Ground-state phase diagram of the lattice gas on the Shastry–Sutherland lattice

The infinite Shastry–Sutherland lattice has sites (1,−2), (−2,−1), (2,1), (−1,2), repeated with periods (6,0) and (0,6), with metric R² = x² + y². Each site has an occupation n = 0 or 1, and H = Σ V nᵢnⱼ + Σ W nᵢnⱼnₖ − Σ μ nᵢ, counting each pair once, with couplings labelled by symmetry class. W acts on every image of the triangle (2,1), (−1,2), (1,4) (1 per site).

class | R² | example | pairs per site
1 | 8 | (4,−1) to (2,1) | 1/2
2 | 10 | (2,1) to (−1,2) | 2

Bound the ground-state energy per site, E₀, for all real V₁, V₂, W and μ.

With spatial averages θ = ⟨n⟩, P = ⟨nᵢnⱼ⟩ and T = ⟨nᵢnⱼnₖ⟩, the energy per site is E = −μθ + (1/2)V₁P₁ + 2V₂P₂ + WT. An inequality that holds in every state of a small cluster can be averaged over all the cluster's symmetry images. That makes it a linear constraint on these moments in any configuration, periodic or not. Below, a, b, c, … are the values on a cluster's sites, in order, and brackets give the classes of their pairs.

On the triangle a (2,1), b (−1,2), c (1,4) [ab, ac in class 2; abc in T], ⟨ab(1−c) + ac(1−b)⟩ = 2P₂ − 2T, so L₁ = P₂ − T ≥ 0.
On the triangle a (2,1), b (−1,2), c (1,4) [bc in class 1; abc in T], L₂ = ⟨bc(1−a)⟩ = P₁ − T ≥ 0.
On (2,1), (−1,2), (1,4) [bc in class 1; ab, ac in 2; abc in T], ⟨b(1−a)(1−c) + c(1−a)(1−b)⟩ = 2θ − 2P₁ − 2P₂ + 2T, so L₃ = θ − P₁ − P₂ + T ≥ 0.
On the sites of L₁, L₄ = ⟨a(1−b)(1−c)⟩ = θ − 2P₂ + T ≥ 0.
On the sites of L₃, L₅ = ⟨(1−a)(1−b)(1−c)⟩ = 1 − 3θ + P₁ + 2P₂ − T ≥ 0.

These, with the obvious T ≥ 0, enclose a polytope with 6 vertices. As E is linear, its least value at a vertex bounds E₀ from below.

vertex | k with Lₖ = 0 | θ | P₁ | P₂ | T | E
I | 1, 2, 3, 4, 5 | 1 | 1 | 1 | 1 | (V₁ + 4V₂ + 2W − 2μ)/2
II | 1, 3, 5 | 1/2 | 1/2 | 0 | 0 | (V₁ − 2μ)/4
III | 2, 4, 5 | 1/2 | 0 | 1/4 | 0 | (V₂ − μ)/2
IV | 1, 2, 3, 4 | 0 | 0 | 0 | 0 | 0
V | 3, 4, 5 | 2/3 | 1/3 | 1/3 | 0 | (V₁ + 4V₂ − 4μ)/6
VI | 1, 2, 5 | 1/3 | 0 | 0 | 0 | −μ/3

Periodic structures realize these:
I: the full lattice.
II: particles only where x ≡ 0 mod 2 (4-site cell).
III: particles only where y ≡ 1 mod 3 (4-site cell).
IV: the empty lattice.
V: vacancies only where y ≡ 1, 5 mod 9 (12-site cell).
VI: particles only where y ≡ 1, 5 mod 9 (12-site cell).

As all 6 are realized, the bound is always exact. A realized vertex is a ground state wherever no adjacent vertex (in brackets) is lower, for example:
IV: V₁ + 4V₂ + 2W ≥ 2μ (I), V₁ ≥ 2μ (II), V₂ ≥ μ (III), V₁ + 4V₂ ≥ 4μ (V), μ ≤ 0 (VI).
V: V₁ + 4V₂ + 3W ≥ μ (I), V₁ + 2μ ≥ 8V₂ (II), μ ≥ V₁ + V₂ (III), 4μ ≥ V₁ + 4V₂ (IV).
VI: 3V₁ + 12V₂ + 6W ≥ 4μ (I), 3V₁ ≥ 2μ (II), 3V₂ ≥ μ (III), μ ≥ 0 (IV).

The last table starts from the box in which each moment has its own range, and admits the Lₖ by cluster size. It counts the region's vertices and those that a structure realizes. The searches whose results were kept took 0.03 s, with candidate clusters and inequalities already listed.

inequalities | vertices | realized | relative volume
none | 16 | 2 | 288
up to 3 sites | 6 | 6 | 1.00